Magnetization steps of spins 1/2 on a wheel of 16 with spokes to alternate sites

All 17 sites have spin s = 1/2. H = Σ J Sᵢ·Sⱼ over 24 bonds:
J = 1 on the path 1–2–…–16, 1–16, 1–17, 3–17, 5–17, 7–17, 9–17, 11–17, 13–17, 15–17
Bound the lowest energy E(S) of each total spin. With M the total Sᶻ, which M are provably the ground state's in H − hM?

Bounds on E(S) are rounded outwards (lower ones down, upper ones up), and the largest ε is rounded up. Gaps, steps and percentages come from the printed numbers.

The polarized state has E(17/2) = 24×0.25 = 6. A magnon Σ uᵢS⁻ᵢ lowers this by ε if εuᵢ = Σⱼ J sⱼ(uᵢ − uⱼ). Here Σⱼ J sⱼ is 1.5 on {1,3,5,7,9,11,13,15}, 1 on {2,4,6,8,10,12,14,16} and 4 on {17}, which leads to ε(ε − 1/2)²(ε − 1)(ε − 3/2)(ε − 2)²(ε² − 2ε + 1/2)²(ε² − 3ε + 7/4)²(ε² − (13/2)ε + 17/2) = 0. The largest ε is the top root of ε² − (13/2)ε + 17/2, just under 4.6862. Magnons are bosons whose hard cores and SᶻSᶻ repulsion (J > 0) only raise the energy, so E(17/2 − k) ≥ 6 − 4.6862k, and ε is the saturation field.

For S = 5/2, split H − 1.92M into solvable pieces and their symmetry images, whose minima add up to a lower bound. S(A) sums the spins on the sites A, and a ⊗ b → c gives the sizes of two spins and of their sum. M′ is a piece's own M:
  0.6 S₁·S₂ − 0.6M′ is least at 1/2 ⊗ 1/2 → 0: 0.6×(−0.75) − 0.6×0 = −0.45 [16 images]
  0.16 S₁·S(2,16) − 0.24M′ is least at 1/2 ⊗ 1 → 1/2: 0.16×(−1) − 0.24×(1/2) = −0.28 [8 images]
  0.52 S₁₇·S(1,3,5,7,9,11,13,15) is least at 1/2 ⊗ 4 → 7/2: 0.52×(−2.5) = −1.3
  0.24 S(1,3)·S(2,17) − 0.24M′ is least at 1 ⊗ 1 → 0: 0.24×(−2) − 0.24×0 = −0.48 [8 images]
Bonds in several pieces get their full J: 0.6 + 0.24 + 0.16 = 1 on 1–2; 0.52 + 2×0.24 = 1 on 1–17 (and bonds equivalent by symmetry). The pieces' fields total 2×0.6 + 3×0.24 = 1.92 on 1…16; 8×0.24 = 1.92 on 17. The sum is −16×0.45 − 8×0.28 − 1.3 − 8×0.48 = −14.58, so at M = S, E(S) ≥ −14.58 + 1.92S.

A moment bound minimizes ⟨H⟩ requiring only ⟨O†O⟩ ≥ 0 for spin polynomials O of a given degree (at degree 3, scalars and vectors on connected sites), and that S² acts as S(S+1) in the moments used. From degree 2 it also uses two facts about a sector's lowest state: ⟨[H, Sᵢ·Sⱼ×Sₖ]⟩ = 0, and ⟨[O, [H, O]]⟩ ≥ 0 for O = Σ c Sᵢ·Sⱼ. At S = 5/2 the sizes are 14 (<0.1 s), 508 (1 s) and 1051 (3 s) moments. Certified bounds on E(S), with the pieces retuned for each S:
S | multiplets | magnons ≥ | pieces ≥ | degree 1 ≥ | degree 2 ≥ | degree 3 ≥ | trial ≤
15/2 | 16 | 1.313 | 1.263 | −9.272 | 1.313 | 1.313 | 1.314
13/2 | 119 | −3.373 | −1.500 | −11.364 | −0.856 | −0.814 | −0.808
11/2 | 544 | −8.059 | −3.819 | −13.170 | −2.923 | −2.840 | −2.788
9/2 | 1700 | −12.745 | −5.940 | −14.693 | −4.798 | −4.690 | −4.600
7/2 | 3808 | −17.431 | −7.860 | −15.935 | −6.427 | −6.298 | −6.195
5/2 | 6188 | −22.118 | −9.780 | −16.900 | −7.742 | −7.608 | −7.510
3/2 | 7072 | −26.804 | −10.000 | −17.588 | −8.663 | −8.552 | −8.475
1/2 | 4862 | −31.490 | −10.000 | −18.001 | −9.112 | −9.066 | −9.042

Relative to the spectrum's width, about 6 + 9.042 = 15.042, the worst gaps to the trial energies are 149% for magnons (at S = 1/2), 15% for pieces (at S = 5/2), 70% for degree 1 (at S = 15/2), 1.5% for degree 2 (at S = 5/2) and 0.68% for degree 3 (at S = 7/2).

M = S is lowest wherever its trial energy − hS is below the lower bound − hS′ of every other spin S′. That proves these steps below saturation:
  M = 1/2 between h = 0 and −8.552 + 9.042 = 0.49
  M = 3/2 between h = −8.475 + 9.066 = 0.591 and −7.608 + 8.475 = 0.867
  M = 5/2 between h = −7.51 + 8.552 = 1.042 and −6.298 + 7.51 = 1.212
  M = 7/2 between h = −6.195 + 7.608 = 1.413 and −4.69 + 6.195 = 1.505
  M = 9/2 between h = −4.6 + 6.298 = 1.698 and −2.84 + 4.6 = 1.76
  M = 11/2 between h = −2.788 + 4.69 = 1.902 and −0.814 + 2.788 = 1.974
  M = 13/2 between h = −0.808 + 2.84 = 2.032 and 1.313 + 0.808 = 2.121
  M = 15/2 between h = 1.314 + 0.814 = 2.128 and 6 − 1.314 = 4.686
The widest of these, at 15/17 of the full M, spans 55% of the saturation field. The graph is bipartite, so Lieb–Mattis gives S = 1/2 at h = 0 without any numerics.